Weighted cluster bounds for the Hubbard model with correlated hopping on the chain of edge-sharing hexagons at n = 1

Spin-½ electrons move on an infinite one-dimensional lattice with sites A, B, C and D in each cell. Each cell's bonds, with the far end's cell offset in brackets, are of two types:
  α (legs): A–B, C–D, B–A(1), D–C(1)
  β (rungs): A–C
Coordination numbers are 3 for A and C, and 2 for B and D.

  H = Σ_bonds [−t T_ij + κ(X_ij + X_ji)] + Σ_sites U d_i,

with T_ij = Σ_σ (c†_iσ c_jσ + h.c.), n_i = n_i↑ + n_i↓, d_i = n_i↑ n_i↓ and X_ij = Σ_σ (c†_iσ c_jσ + h.c.) n_i,−σ. Here t = 1, κ = −0.5 and U = 6. There is n = 1 electron per site, and e is the ground-state energy per site. How well do clusters of 2 to 8 sites bound e from below?

Bounds are rounded outwards (lower ones down, upper ones up), and levels are rounded down unless marked “about”. Unless stated otherwise, gaps and percentages come from the printed numbers.

Single bonds. Sharing each site's terms equally among its bonds writes H − μ Σ n_i, with μ = 3, as a sum of two-site operators h.
  α, 4 per cell (1 = A, 2 = B): h = −T_12 − 0.5(X_12 + X_21) + 2 d_1 + 3 d_2 − n_1 − 1.5 n_2. Its covalent and even ionic singlets form [[−2.5, −3], [−3, 0]]. With N = 0 to 4 electrons the lowest levels are 0, −1.25 − 0.25√17 ≥ −2.2808, −4.5, −1.25 − 0.25√65 ≥ −3.2656 and 0.
  β, 1 per cell (1 = A, 2 = C): h = −T_12 − 0.5(X_12 + X_21) + 2(d_1 + d_2) − (n_1 + n_2). Its covalent and even ionic singlets form [[−2, −3], [−3, 0]]. The levels are 0, −2, −1 − √10 ≥ −4.1623, −3 and 0.
A cell has ⟨Σ n_i⟩ = 4, so e ≥ [4 × (−4.5) − 4.1623 + 3 × 4]/4 ≥ −2.5406.

Upper bounds come from trial states. Uncorrelated sites, filled at random so as to minimize just the on-site terms, have energy 0. A Hartree–Fock state (local spins up to 0.39, hardly any net spin) gives e ≤ −0.8559. Matrix-product states of bond dimension 16, 40 and 100 give e ≤ −0.9758, −1.0004 and −1.0061. A gap is the distance from a lower bound to −1.0061, relative to the energy 1.0061 gained over the uncorrelated sites.

Anderson's clusters. Averaging a ground state over the lattice's symmetries keeps its energy and gives equivalent terms equal means. The equivalent sites are A ~ C and B ~ D. So if a cluster operator h has the same total coefficient, for each type of term, as one cell of H − μ Σ n_i, then 4e − 4μ = ⟨h⟩, which is at least the lowest level λ of h over all sectors of particle number and Sᶻ. Each bound has its own best μ, and a cluster's means refer to a mixture of the lowest states of h with the right density. The table gives the lower bound on e when each total is shared equally, and when the shares are optimized. Sites are named by position, so B1 is site B of cell 1.
row | sites | shape | bonds | largest sector | equal weights | optimized | gap | seconds
(a) | A0 B0 C0 | path | 1α 1β | 9 | −2.1397 | −1.9303 | 92% | <0.1
(b) | A0 B0 C0 D0 | path | 2α 1β | 36 | −1.9288 | −1.9288 | 92% | <0.1
(c) | B0 A1 B1 C1 | star | 2α 1β | 36 | −1.4602 | −1.2639 | 26% | 0.1
(d) | A0 B0 C0 D0 A1 | path | 3α 1β | 100 | −1.5209 | −1.3830 | 37% | 0.2
(e) | A0 B0 A1 B1 C1 | tree | 3α 1β | 100 | −1.4512 | −1.1883 | 18% | 0.4
(f) | A0 B0 C0 D0 A1 C1 | 6-ring | 4α 2β | 400 | −1.3637 | −1.3637 | 36% | 0.2
(g) | A0 B0 A1 B1 C1 A2 | tree | 4α 1β | 400 | −1.4736 | −1.1559 | 15% | 0.5
(h) | A0 B0 C0 D0 A1 B1 C1 | 6-ring, one dangling site | 5α 2β | 1225 | −1.2953 | −1.1698 | 16% | 3
(i) | A0 B0 D0 A1 B1 C1 D1 | tree | 5α 1β | 1225 | −1.3196 | −1.1557 | 15% | 2
(j) | A0 B0 C0 D0 A1 B1 C1 D1 | 6-ring, two dangling sites | 6α 2β | 4900 | −1.2803 | −1.1395 | 13% | 10
With equal weights (d) and (g) each lose to some smaller cluster. Optimized, (c) with 4 sites beats every equal-weight row. At equal size, optimized (g) beats (f) and (i) beats (h) despite having fewer bonds.

Number the sites as listed, from 1. Row (a) has bonds α 12, β 13. Its optimized weights, at μ = 1.88, round to
  h = −4 T_12 − T_13 − 2 X_12 − 2 X_21 − 0.7 X_13 − 0.3 X_31 + 12.02 d_1 − 0.02 d_3 + 12 d_2 − 3.86 n_1 + 0.1 n_3 − 3.76 n_2.
With 0, 1, 2, … electrons the lowest levels are about 0.00, −7.87, −15.243, −15.241, −15.240, −7.36, 8.96. The proved minimum gives e ≥ [−15.2426 + 1.88 × 4]/4 ≥ −1.9307. A separate certificate, not shown, has less rounded coefficients, and its own minimum over all particle numbers gives −1.9303.

Row (c) has bonds α 12 23, β 24. Its optimized weights, at μ = 2.01, round to
  h = −4(T_12 + T_23)/2 − T_24 − 2(X_21 + X_23)/2 − 2(X_12 + X_32)/2 − 0.65 X_24 − 0.35 X_42 + 12.23 d_2 − 0.23 d_4 + 12(d_1 + d_3)/2 − 4.26 n_2 + 0.24 n_4 − 4.02(n_1 + n_3)/2.
The levels are about 0.00, −6.28, −11.43, −13.094, −13.096, −13.096, −10.96, −4.28, 7.92. The proved minimum gives e ≥ [−13.0959 + 2.01 × 4]/4 ≥ −1.2640. A separate certificate with less rounded coefficients gives −1.2639.

Row (e) has bonds α 12 23 34, β 35. Its optimized weights, at μ = 2.01, round to
  h = −0.31 T_12 − 1.82 T_23 − 1.87 T_34 − T_35 − 0.11 X_12 − 1.12 X_32 − 0.77 X_34 − 0.75 X_21 − 1.2 X_23 − 0.05 X_43 − 0.85 X_35 − 0.15 X_53 − 0.28 d_1 + 12.07 d_3 + 0.21 d_5 + 9.59 d_2 + 2.41 d_4 + 0.04 n_1 − 3.88 n_3 − 0.18 n_5 − 2.71 n_2 − 1.31 n_4.
The levels are about 0.00, −5.87, −10.74, −12.10, −12.49, −12.793, −12.790, −12.70, −11.32, −4.43, 7.92. The proved minimum gives e ≥ [−12.7931 + 2.01 × 4]/4 ≥ −1.1883.

Row (i) has bonds α 12 24 36 45 67, β 46. In its certificate, at μ = 1.71, h is the sum over rows of the coefficient times the average of the operators.
operators | equal share | mean at equal shares (uncertified) | optimized coefficient, rounded
T_ij on α bonds, total −4:
  T_12 | 1/5 | 1.50 | −0.43
  T_24 | 1/5 | 0.71 | −1.42
  T_36, T_67 | 2/5 | 1.10 | −0.66
  T_45 | 1/5 | 1.37 | −1.49
d_i on A and C, total 12:
  d_1 | 1/3 | 0.09 | −0.66
  d_4 | 1/3 | 0.16 | 9.45
  d_6 | 1/3 | 0.17 | 3.21
d_i on B and D, total 12:
  d_2 | 1/4 | 0.15 | 8.52
  d_3, d_7 | 1/2 | 0.08 | 0.66
  d_5 | 1/4 | 0.10 | 2.82
X_ij on α bonds with i on A and C, total −2:
  X_12 | 1/5 | 0.69 | 0.04
  X_42 | 1/5 | 0.37 | −0.99
  X_45 | 1/5 | 0.69 | −0.56
  X_63, X_67 | 2/5 | 0.56 | −0.49
X_ij on α bonds with i on B and D, total −2:
  X_21 | 1/5 | 0.80 | −0.66
  X_24 | 1/5 | 0.38 | −1.23
  X_36, X_76 | 2/5 | 0.54 | −0.09
  X_54 | 1/5 | 0.67 | −0.02
X_ij on β bonds, total −1:
  X_46 | 1/2 | 0.42 | −0.62
  X_64 | 1/2 | 0.42 | −0.38
n_i on A and C, total −3.42:
  n_1 | 1/3 | 0.97 | 0.34
  n_4 | 1/3 | 1.02 | −2.91
  n_6 | 1/3 | 1.02 | −0.85
n_i on B and D, total −3.42:
  n_2 | 1/4 | 1.03 | −2.01
  n_3, n_7 | 1/2 | 0.99 | −0.09
  n_5 | 1/4 | 0.99 | −1.32
The terms that leave no choice add −T_46.
The levels are about 0.00, −4.63, −8.65, −9.93, −10.94, −11.437, −11.461, −11.462, −11.474, −11.26, −10.60, −9.16, −6.68, −0.40, 10.32. The proved minimum gives e ≥ [−11.4736 + 1.71 × 4]/4 = −1.1584. A separate certificate with less rounded coefficients gives −1.1557. Equal weights let ⟨T_12⟩ exceed ⟨T_24⟩ by 0.79, and the optimum brings both to about 1.10.

Reweighting (i) gains 0.1639, or 52% of its gap at equal weights. By the unrounded bounds of separate runs, reweighting only T_ij gives 23% of that gain, only X_ij gives 21%, only d_i gives 12% and only n_i gives 1%. Reweighting all but T_ij gives 99%, all but X_ij gives 98%, all but d_i gives 24% and all but n_i gives 91%.

The gap 0.1496 of (i) splits among the terms of H by the difference of their uncertified means:
term | coefficient per site | mean in the bound | in the best trial state | part of the gap
T_ij on α bonds | −1 | 1.1030 | 0.9345 | 0.169
T_ij on β bonds | −0.25 | 0.6778 | 0.8138 | −0.034
d_i on A and C | 3 | 0.1411 | 0.1358 | −0.016
d_i on B and D | 3 | 0.1105 | 0.0985 | −0.036
X_ij on α bonds with i on A and C | −0.5 | 0.5529 | 0.4754 | 0.039
X_ij on α bonds with i on B and D | −0.5 | 0.5500 | 0.4598 | 0.045
X_ij on β bonds | −0.25 | 0.3451 | 0.4146 | −0.017

Result: −1.1395 ≤ e ≤ −1.0061, a gap of 13%. The lower bound comes from row (j), by a separate certificate that is not shown. The best mean-field energy found, −0.8559, is too high by 0.1502 to 0.2836.